Weighted clusters for the spin-1/2 XXZ model on the pendant-spin hexaboride net, J = (−1, −1, −1), Δ = −2

Spins 1/2 sit on the infinite hexaboride net with one extra site hanging from every site. Its 3D cell has twelve sites (A1 to A6, B1 to B6), and A5(1,0,0) is A5 shifted by (1,0,0) cells. Each cell's 21 bonds form three symmetry classes:
class 1, J₁ = −1: A1–A2, A1–A3, A1–A4, A1–A6, A2–A3, A2–A4, A2–A5, A3–A5, A3–A6, A4–A5, A4–A6, A5–A6 (making octahedra)
class 2, J₂ = −1: A1–A5(1,0,0), A2–A6(0,−1,0), A3–A4(0,0,−1) (making dimers)
class 3, J₃ = −1: A1–B1, A2–B2, A3–B6, A4–B5, A5–B4, A6–B3 (to the pendant sites, making dimers)
H = Σ J (SˣᵢSˣⱼ + SʸᵢSʸⱼ + Δ SᶻᵢSᶻⱼ) counts each bond once, with Δ = −2 and ħ = 1. Bound the ground-state energy per site, e.

Bounds are rounded outwards (lower ones down, upper ones up). Unless stated otherwise, gaps and percentages come from the printed numbers.

Let t₁, t₂, t₃ be the means of ⟨SˣSˣ + SʸSʸ⟩ over each class and z₁, z₂, z₃ those of ⟨SᶻSᶻ⟩ over each class. Then e = −t₁ − 0.25 t₂ − 0.5 t₃ + 2z₁ + 0.5 z₂ + z₃. One bond splits by its total Sᶻ, with levels −1, 0, 0.5. Term by term, e ≥ −(7/4) × 1 = −1.7500.

Any state bounds e from above. These repeat a unit along the given cell vectors, perhaps with commuting or disjoint gates on top, so that interval arithmetic can evaluate them on the infinite lattice.
optimized unit | repeated by | e ≤
24 unentangled spins | (1,1,0) (1,0,1) (0,1,1) | −0.5416
24 spins with 42 commuting gates exp(−iθSᶻSᶻ), one a bond, in local axes | (1,1,0) (1,0,1) (0,1,1) | −0.6503
two 12-site clusters | (1,1,0) (1,0,1) (0,1,1) | −0.6632
two 12-site clusters joined by six 4-site gates | (1,1,0) (1,0,1) (0,1,1) | −0.6807

For Anderson's cluster bound, spread one cell's total couplings, −12 for t₁, −3 for t₂, −6 for t₃, 24 for z₁, 6 for z₂ and 12 for z₃, over the matching terms in a cluster, to make an operator W. Averaged over its symmetry copies, ⟨W⟩ = 12e in the ground state, so e ≥ λ/12 for its lowest eigenvalue λ. The weights can be tuned, and other terms added with weights that cancel over equivalent places, since neither changes that average. These are six of 42 clusters tried with tuned weights, each the best trade-off of bound and simplicity in its size range, except V, picked as a weaker contrast:
I, a class-2 bond with four of its ten neighbours: A1, A5(1,0,0), B1, A2, A3, A4
II, A1 with its six neighbours and one further site: A1, A5(1,0,0), B1, B4(1,0,0), A2, A3, A4, A6
III, a class-1 bond with its eight neighbours: A1, A2, A3, A4, A5, A6, B1, B2, A5(1,0,0), A6(0,−1,0)
IV, a class-1 bond with its eight neighbours and two further sites: A1, A2, A3, A4, A5, A6, B1, B2, A5(1,0,0), A6(0,−1,0), B3, B4
V, a class-1 square with six of its ten neighbours and two further sites: A1, A2, A5, A6, A3, A4, B5, B6, A1(−1,0,0), A2(0,1,0), A5(1,0,0), A6(0,−1,0)
VI, a class-1 square with its ten neighbours: A1, A2, A5, A6, A3, A4, B1, B2, B3, B4, A1(−1,0,0), A2(0,1,0), A5(1,0,0), A6(0,−1,0)

The table has certified lower bounds on e, with the number of free weights in brackets. The gap is from a row's best bound to the best trial state's energy, relative to that energy's magnitude, 0.6807.
cluster | sites | bonds by class | equal weights | tuned weights | added pair terms | added four-site terms | gap | seconds
I | 6 | 5+1+1 | −0.9077 | −0.7674 (4) | −0.7649 (8) | −0.7611 (28) | 12% | 0.4
II | 8 | 8+1+2 | −0.9212 | −0.7378 (4) | −0.7372 (6) | −0.7364 (9) | 8.2% | 0.8
III | 10 | 12+2+2 | −0.8223 | −0.7333 (8) | −0.7297 (18) | not run | 7.2% | 1
IV | 12 | 12+2+4 | −0.7688 | −0.7277 (10) | −0.7191 (34) | not run | 5.6% | 3
V | 12 | 12+4+2 | −0.8743 | −0.8521 (2) | −0.8497 (6) | −0.8495 (73) | 25% | 5
VI | 14 | 12+4+4 | −0.7391 | −0.7196 (2) | −0.7135 (8) | not run | 4.8% | 4
On VI, tuned weights close 33% of the gap from −0.7391 and added pair terms 10%. The 10 sites of III beat the 12 of V by 0.1198.

Number the sites of VI from 1 to 14. Each row's terms share its weight evenly.
for | terms | equal weight | mean in a ground state of that W | tuned weight
t₁ | 1–2, 1–4, 2–3, 3–4 | −4 | 0.077 | −7
t₁ | 1–5, 1–6, 2–5, 2–6, 3–5, 3–6, 4–5, 4–6 | −8 | 0.132 | −5
t₂ | 1–13, 2–14, 3–11, 4–12 | −3 | 0.119 | −3
t₃ | 1–7, 2–8, 3–10, 4–9 | −6 | 0.340 | −6
z₁ | 1–2, 1–4, 2–3, 3–4 | 8 | 0.060 | 9
z₁ | 1–5, 1–6, 2–5, 2–6, 3–5, 3–6, 4–5, 4–6 | 16 | −0.134 | 15
z₂ | 1–13, 2–14, 3–11, 4–12 | 6 | −0.146 | 6
z₃ | 1–7, 2–8, 3–10, 4–9 | 12 | −0.214 | 12
Equal weights let z₁ be −0.134 on 1–5 but 0.060 on the equivalent 1–2. Tuning gives these two terms the weights 1.9 and 2.3, and both means become −0.063 in a mixture of the tuned W's lowest states. For total Sᶻ = 0, 1, 2, 3, 4, W's lowest levels are −8.6067, −8.6353, −8.6349, −8.6069, −7.1308, and no other sector goes below the least of them. With these rounded weights, interval Cholesky factorization proves W ≥ −8.6353, so e ≥ −0.7197. The table's −0.7196 comes from a separate certificate, with the weights tuned to seven decimals.

That optimum still tells apart operators that the lattice makes equivalent. Added terms equalize the sets (a), (b) and (c) in turn, each the best of up to four tried, using three of the six further free weights.
set | added terms | mean just before its turn | weight
(a) | Sᶻ₁Sᶻ₃, Sᶻ₂Sᶻ₄ | 0.070 | −0.58
(a) | Sᶻ₅Sᶻ₆ | 0.152 | 0.58
(b) | SˣSˣ + SʸSʸ on 1–3, 2–4 | 0.084 | −0.58
(b) | SˣSˣ + SʸSʸ on 5–6 | 0.179 | 0.58
(c) | SˣSˣ + SʸSʸ on 1–12, 1–14, 2–11, 2–13, 3–12, 3–14, 4–11, 4–13 | 0.085 | −0.79
(c) | SˣSˣ + SʸSʸ on 5–11, 5–12, 5–13, 5–14, 6–11, 6–12, 6–13, 6–14 | 0.103 | 0.79
The eight earlier weights are now −6.39, −5.61, −3, −6, 9.13, 14.87, 6, 12. With this rounding, W ≥ −8.5668, so e ≥ −0.7139, a gain of 0.0058. With unrounded weights, the three steps bring 23%, 66% and 11% of the gain. The table's −0.7135 comes from a separate certificate, with all eight free weights tuned to seven decimals.

The best lower bound is the table's entry for VI with added pair terms, whose certificate isn't printed. So −0.7135 ≤ e ≤ −0.6807, which is 0.1391 to 0.1719 below the unentangled state's −0.5416. Diagonalizing 12 sites with periods (1,0,0) (0,1,0) (0,0,1) gives an uncertified −0.6751, which the upper bound rules out for the infinite lattice.
uncertified mean | optimum of cluster VI | best trial state | difference × coefficient in e
t₁ | 0.1323 | 0.0971 | 0.0352
t₂ | 0.1502 | 0.0783 | 0.0180
t₃ | 0.3053 | 0.2855 | 0.0099
z₁ | −0.0629 | −0.0671 | −0.0084
z₂ | −0.1391 | −0.1348 | 0.0022
z₃ | −0.1956 | −0.2198 | −0.0242
The last column adds up to 0.0327, which differs from cluster VI's gap of 0.0328 owing to rounding.

Retuning cluster IV, without added terms, at other values of Δ gives these bounds, beside some of its uncertified means:
Δ | e ≥ | z₁ | z₂ | z₃
−3.5 | −1.0667 | −0.08 | −0.19 | −0.23
−3 | −0.9467 | −0.08 | −0.18 | −0.23
−2.5 | −0.8322 | −0.07 | −0.16 | −0.22
−1.5 | −0.6426 | −0.05 | −0.09 | −0.15
−1 | −0.5792 | −0.04 | −0.05 | −0.11
0 | −0.4925 | −0.03 | −0.03 | −0.06
Used as a trial state at another Δ, the original ground state has energy e + (−z₁ − 0.25 z₂ − 0.5 z₃)(Δ + 2), which can't be below that row's bound. Since e ≤ −0.6807, Δ = −1 gives z₁ + 0.25 z₂ + 0.5 z₃ ≤ (−0.5792 + 0.6807)/(−1) ≤ −0.101 and Δ = −3.5 gives z₁ + 0.25 z₂ + 0.5 z₃ ≥ (−1.0667 + 0.6807)/1.5 ≥ −0.258.